The three lowest ³S levels of O⁶⁺, with the repulsion screened at κ = 0.6

Two electrons move in continuous space around a fixed nucleus of charge 8. In atomic units,
H = p₁²/2 + p₂²/2 − 8/r₁ − 8/r₂ + exp(−0.6r₁₂)/r₁₂.
The ³S sector has L = 0, even parity and antisymmetry in the positions of 1 and 2. Its continuum starts at E∞ = −32, the 1s energy of O⁷⁺. Enclose its lowest levels E₁ ≤ E₂ ≤ E₃, relative to the binding energies Bₖ = E∞ − Eₖ, taking the bound on E₄ from a homotopy.

Bounds and the final ranges are rounded outwards (lower ends down, upper ends up), but Ritz values along the path to the nearest. Gaps, shortfalls and margins come from the printed numbers, unless stated otherwise.

The start. Dropping exp(−0.6r₁₂)/r₁₂ leaves the hydrogenic H(0), whose lowest ³S levels are at least −40.000 (1s2s), −35.556 (1s3s), −34.000 (1s4s), −33.280 (1s5s), −32.889 (1s6s), −32.654 (1s7s), −32.500 (1s8s), −32.396 (1s9s) and −32.320 (1s10s).

The homotopy. H(t) = H(0) + t × exp(−0.6r₁₂)/r₁₂ increases with t, so a lower bound on a level holds for all later t. Each step picks a t at which level j is still under the known bound ρ on level j + 1, and bounds level j by Temple's inequality, Eⱼ ≥ ⟨H⟩ − σ²/(ρ − ⟨H⟩), for a function of 101 terms with variance σ². It starts from H(0)'s level 5, and rounds each bound down:
t | known | ⟨H(t)⟩ | σ² | new
1 | E₅ ≥ −32.889 | −33.2098 | 1.94e-5 | E₄ ≥ −33.21
So the index falls from 5 to 4, and that level's Ritz value at t = 1 is −33.210.

The lowest Ritz values along the path, in the homotopy's space of 101 terms:
t | E₁ | E₂ | E₃ | E₄
0 | −40.000 | −35.556 | −34.000 | −33.280
0.25 | −39.747 | −35.465 | −33.962 | −33.262
0.5 | −39.499 | −35.377 | −33.926 | −33.244
0.75 | −39.257 | −35.292 | −33.890 | −33.227
1 | −39.019 | −35.209 | −33.856 | −33.210

Temple and Lehmann. Take the bound on E₄ as ρ = −33.21. No level lies between E₃ and ρ, so (H − E₃)(H + 33.21) ≥ 0. Any ψ with ⟨H⟩ < −33.21 and variance σ² then gives E₃ ≥ ⟨H⟩ − σ²/(−33.21 − ⟨H⟩). Temple's bound uses the third Rayleigh–Ritz function, and Lehmann's the function that maximizes the right-hand side, among
ψ = P(Ω) exp(−8r₁ − 1.8r₂) + P(Ω − 2) exp(−12r₁ − 12r₂) − (1 ↔ 2),
where each P(n) is any polynomial of degree n in r₁, r₂, r₁₂ (absent for n < 0). The table gives the Ritz upper bound, that function's variance, the two lower bounds, and the gap from Lehmann to Ritz.
Ω | terms | Ritz | σ² | Temple | Lehmann | gap/B₃ | seconds
1 | 4 | −0.3 | 629 | – | – | – | 0.02
2 | 10 | −31.6 | 219 | – | – | – | 0.04
3 | 21 | −33.8526 | 0.0741 | −33.97 | −33.8593 | 0.0036 | 0.1
4 | 38 | −33.85571 | 0.00835 | −33.869 | −33.85658 | 4.7e-4 | 0.3
5 | 63 | −33.85574 | 0.00142 | −33.8580 | −33.85595 | 1.1e-4 | 0.6
6 | 97 | −33.855753 | 1.09e-4 | −33.85593 | −33.855789 | 1.9e-5 | 1
7 | 142 | −33.8557535 | 1.43e-5 | −33.855776 | −33.8557591 | 3.0e-6 | 3
Up to Ω = 2 the Ritz value exceeds −33.21, so no lower bound is given. At Ω = 3, by the unrounded values, Lehmann gives up about 5.4e-4 in ⟨H⟩ to cut σ² from 0.0741 to 0.00461. Interval arithmetic certifies −33.8557591 ≤ E₃ ≤ −33.8557535, and the upper bound gives the scale B₃ ≈ 1.856.

A certificate of 10 terms:
ψ = (1 − 6.27r₂ − 0.119r₁₂ + 8.11r₂² + 0.109r₁₂² − 2.54r₂³ − 0.0378r₁₂³ − 0.00555r₂²r₁₂² + 0.00945r₂r₁₂³) exp(−8r₁ − 1.8r₂) + (1.23r₂r₁₂) exp(−12r₁ − 12r₂) − (1 ↔ 2)
has ⟨H⟩ ≈ −33.85228 and σ² ≈ 0.00439. Subtracting 0.00439/0.64228 gives E₃ ≥ −33.8592, which is 0.0019 B₃ short of the upper bound. Refitting without each term in turn, with unrounded coefficients, multiplies the shortfall by 280, 330, 4.3, 370, 2.5, 400, 1.7, 1.0, 1.1, 1.7.

Where the slack in E₃ is. By quadrature, each range of the larger distance holds these shares of the Ritz function's probability and variance:
max(r₁, r₂) | probability at Ω = 6 | σ² at Ω = 3 | σ² at Ω = 6
below 0.06 | < 0.1% | 9.2% | 15.8%
0.06 to 0.4 | 0.8% | 71.7% | 45.5%
0.4 to 3 | 34.1% | 14.7% | 33.2%
3 to 8 | 65.1% | 4.4% | 5.4%
above 8 | < 0.1% | < 0.1% | 0.1%

Level 2. The lower bound on E₃, rounded down, now serves as ρ = −33.86, with
ψ = P(Ω) exp(−8r₁ − 3r₂) + P(Ω − 2) exp(−12r₁ − 12r₂) − (1 ↔ 2).
Ω | terms | Ritz | σ² | Temple | Lehmann | gap/B₂ | seconds
1 | 4 | −29.8 | 498 | – | – | – | 0.02
2 | 10 | −35.06 | 6.75 | −40.7 | −35.89 | 0.26 | 0.04
3 | 21 | −35.203 | 0.436 | −35.53 | −35.215 | 0.0037 | 0.1
4 | 38 | −35.20861 | 0.0193 | −35.223 | −35.20893 | 1.0e-4 | 0.3
5 | 63 | −35.208735 | 2.50e-4 | −35.20893 | −35.208752 | 5.3e-6 | 0.5
6 | 97 | −35.2087366 | 2.25e-5 | −35.208754 | −35.2087403 | 1.2e-6 | 1
Up to Ω = 1 the Ritz value exceeds −33.86, so no lower bound is given. At Ω = 2, by the unrounded values, Lehmann gives up about 0.066 in ⟨H⟩ to cut σ² from 6.75 to 1.01. So −35.2087403 ≤ E₂ ≤ −35.2087366, and the upper bound gives the scale B₂ ≈ 3.209.

A certificate of 9 terms:
ψ = (1 − 4.95r₂ − 0.0955r₁₂ + 3.03r₂² + 0.136r₁r₂ − 0.195r₁r₁₂ + 0.0507r₁₂² + 0.0457r₁r₁₂² + 1.25r₂⁴) exp(−8r₁ − 3r₂) − (1 ↔ 2)
has ⟨H⟩ ≈ −35.20827 and σ² ≈ 0.00557. Subtracting 0.00557/1.34827 gives E₂ ≥ −35.2125, which is 0.0012 B₂ short of the upper bound. Refitted without each term in turn, the shortfall grows by factors of 79, 88, 5.2, 31, 1.6, 1.8, 2.6, 1.3, 200.

Uncertified moments of three trial functions for E₂, where a cusp is the mean logarithmic slope of ψ at contact:
function | Ritz, Ω = 2 | Lehmann, Ω = 2 | Ritz, Ω = 6
⟨r₁⟩ = ⟨r₂⟩ | 0.8573 | 0.8198 | 1.000
⟨r₁₂⟩ | 1.546 | 1.472 | 1.826
⟨1/r₁₂⟩ | 0.8509 | 0.9349 | 0.6990
cusp in r₁ (Kato's value: −8) | −8.159 | −8.011 | −8.000

Level 1. The lower bound on E₂, rounded down, now serves as ρ = −35.21, with
ψ = P(Ω) exp(−8r₁ − 4.5r₂) + P(Ω − 2) exp(−12r₁ − 12r₂) − (1 ↔ 2).
Ω | terms | Ritz | σ² | Temple | Lehmann | gap/B₁ | seconds
0 | 1 | −34.0 | 546 | – | – | – | 0.01
1 | 4 | −38.89 | 10.1 | −41.7 | −39.35 | 0.066 | 0.02
2 | 10 | −39.0156 | 0.3783 | −39.116 | −39.0238 | 0.0012 | 0.03
3 | 21 | −39.01903 | 0.01166 | −39.0221 | −39.01920 | 2.4e-5 | 0.1
4 | 38 | −39.019091 | 1.12e-4 | −39.019121 | −39.019104 | 1.9e-6 | 0.3
Up to Ω = 0 the Ritz value exceeds −35.21, so no lower bound is given. At Ω = 2, by the unrounded values, Lehmann gives up about 0.0093 in ⟨H⟩ to cut σ² from 0.3783 to 0.0662. So −39.019104 ≤ E₁ ≤ −39.019091, and the upper bound gives the scale B₁ ≈ 7.019.

A certificate of 8 terms:
ψ = (1 − 3.6r₂ − 0.123r₁ + 0.42r₁r₂ − 0.438r₂r₁₂ − 0.344r₁r₁₂ + 0.163r₁₂² − 2.33r₂³) exp(−8r₁ − 4.5r₂) − (1 ↔ 2)
has ⟨H⟩ ≈ −39.01886 and σ² ≈ 0.00638. Subtracting 0.00638/3.80886 gives E₁ ≥ −39.0206, which is 2.1e-4 B₁ short of the upper bound. Refitted without each term in turn, the shortfall grows by factors of 50, 160, 1.3, 2.7, 9.6, 3.9, 3.9, 110.

What mattered for E₁. With the space at Ω = 3 restricted in one way at a time, the unrounded bounds lie this far from the unrounded Ritz value at Ω = 4, in units of B₁:
restriction | terms | Ritz above | Lehmann below
full space | 21 | 7.6e-6 | 1.4e-5
without exp(−12r₁ − 12r₂) | 20 | 1.1e-5 | 1.8e-5
no r₁₂ in P | 11 | 2.4e-4 | 0.0038
even powers of r₁₂ in P | 14 | 3.7e-5 | 0.0012
P linear in r₁₂ | 17 | 1.2e-5 | 1.7e-4
P quadratic in r₁₂ | 20 | 7.7e-6 | 2.4e-5

What the starting level buys:
start at t = 0 | steps in t | E₄ ≥ | margin over E₃'s upper bound, in B₃
E₄ ≥ −33.28 | none | −33.28 | 0.31
E₅ ≥ −32.889 | 1 | −33.21 | 0.35
E₆ ≥ −32.654 | 1, 1 | −33.21 | 0.35
E₇ ≥ −32.5 | 1, 1, 1 | −33.21 | 0.35
E₈ ≥ −32.396 | 1, 1, 1, 1 | −33.21 | 0.35
E₉ ≥ −32.32 | 1, 1, 1, 1, 1 | −33.21 | 0.35

What follows. One unit of energy is about 27.211 eV, and the approximate values come from the lower ends. The last 2 columns show how far each lower bound falls short of the best upper one, divided by that level's scale.
k | Bₖ | ≈ Bₖ in eV | H(0) | Lehmann
1 | 7.019091 to 7.019104 | 191 | 0.14 | 1.9e-6
2 | 3.2087366 to 3.2087403 | 87.3 | 0.11 | 1.2e-6
3 | 1.8557535 to 1.8557591 | 50.5 | 0.078 | 3.0e-6
The fourth ³S level is bound by at most 1.3.